Quantum Max Cut on a graph with 8 vertices and 11 edges

On 8 qubits, hᵢⱼ = (1 − SWAPᵢⱼ)/2 projects on a singlet. Bound the top eigenvalue λ of Σ hᵢⱼ over the 11 edges 1–2, 1–3, 2–3, 3–4, 4–5, 4–6, 5–6, 5–7, 6–7, 6–8, 7–8.

Bounds are rounded outwards (lower ones down, upper ones up). Percentages come from the printed bounds, and the share of λ that the matching achieves is rounded down.

Any state's score bounds λ from below. A maximum cut, {1,2,4,7,8} | {3,5,6}, misses 1–2, 5–6, 7–8, and scores 8/2 as a product state. Singlets on the matching 1–2, 3–4, 5–7, 6–8 leave 1/4 on the other edges, and score 4 + 7/4 = 5.75.

From above, a star of d edges has Σh ≤ (d+1)/2, so the positive parts of 2⟨h⟩ − 1 form a fractional matching. Its dual, yᵢ + yⱼ ≥ 1 with y = 1/2 on every vertex, gives λ ≤ (11 + 4)/2 = 7.5.

Squares of Hermitian operators are nonnegative, and expand by h² = h and {hᵢⱼ, hᵢₖ} = (hᵢⱼ + hᵢₖ − hⱼₖ)/2.
  (4 − 3h₃₄ − h₄₅ − 2h₄₆)² = 16 − 10.5h₃₄ − 4.5h₄₅ − 8h₄₆ − 1.5h₃₅ − 3h₃₆ − h₅₆, weight 4
  (4 − h₄₅ − 2h₅₆ − 3h₅₇)² = 16 − 4.5h₄₅ − 8h₅₆ − 10.5h₅₇ − h₄₆ − 1.5h₄₇ − 3h₆₇, weight 4
  (3 − 2(h₁₂ + h₁₃ + h₂₃))² = 9 − 6(h₁₂ + h₁₃ + h₂₃), weight 7
  (3 − 2(h₄₅ + h₄₆ + h₅₆))² = 9 − 6(h₄₅ + h₄₆ + h₅₆), weight 1
  (3 − 2(h₆₇ + h₆₈ + h₇₈))² = 9 − 6(h₆₇ + h₆₈ + h₇₈), weight 7
The weighted sum is ≥ 0, with constant 4×16 + 4×16 + 7×9 + 9 + 7×9 = 263. Dropping non-edges, each coefficient of −h should reach 42:
  1–2: 7×6 = 42
  1–3, 2–3: 7×6 = 42
  3–4: 4×10.5 = 42
  4–5: 2×4×4.5 + 6 = 42
  4–6: 4×8 + 4×1 + 6 = 42
  5–6: 4×1 + 4×8 + 6 = 42
  5–7: 4×10.5 = 42
  6–7: 4×3 + 7×6 = 54
  6–8: 7×6 = 42
  7–8: 7×6 = 42
So λ ≤ 263/42 < 6.2620.

Diagonalization certifies 6.07812 ≤ λ ≤ 6.07813. Measured from the lower end, the stars are 23% off and these squares 3.0%. At level k of a hierarchy, a semidefinite program finds the best sum of squares of degree-k polynomials in Paulis or swaps:
  Pauli level 1 (22 moments): λ ≤ 7.5234, 24% off
  swap level 1 (157 moments): λ ≤ 6.0815, 0.056% off
  Pauli level 2 (157 moments): λ ≤ 6.07813, <0.001% off
  swap level 1 plus products of two edges (296 moments, 0.2 s): λ ≤ 6.07813, <0.001% off

Uncertified ⟨h⟩ at swap level 1 (in brackets, the top eigenstate), for one edge of each symmetry class: 0.96 (1.00) on 1–2, 0.27 (0.25) on 1–3, 0.93 (0.95) on 3–4, 0.34 (0.33) on 4–5, 0.40 (0.37) on 4–6, 0.58 (0.60) on 5–6, 0.83 (0.83) on 5–7, 0.07 (0.05) on 6–7, 0.82 (0.83) on 6–8, 0.60 (0.61) on 7–8. The relaxation puts 4.026 on the 10 pairs within {4…8}, where a total spin ≥ 1/2 allows (5 − 1)(5 + 3)/8 = 4. That constraint alone gives 6.07879, closing 80% of the gap. Summed before rounding, the relaxation puts 4.582 on 3–4, 4–5, 4–6, 5–6, 5–7, 6–7, 6–8, 7–8, whose top eigenvalue is ≈ 4.578. That constraint alone gives 6.07813, closing over 99% of the gap.

Total spin 4 scores 0. For each lower total spin S, the top eigenvalue, and its bound from swap level 1 with ⟨hS²⟩ = S(S+1)⟨h⟩ imposed:
  S = 3, irrep [7,1], dimension 8 − 1 = 7: x/2 ≈ 2.594, where x⁴ − 12x³ + 46x² − 58x + 14 = 0; bound 2.599
  S = 2, irrep [6,2], dimension 28 − 8 = 20: 4.508; bound 4.592
  S = 1, irrep [5,3], dimension 56 − 28 = 28: 5.640; bound 5.767
  S = 0, irrep [4,4], dimension 70 − 56 = 14: 6.078; bound 6.079
Only S = 0 has a bound reaching λ.

By the printed squares alone, the matching achieves 5.75/6.2620 ≥ 91.8% of λ.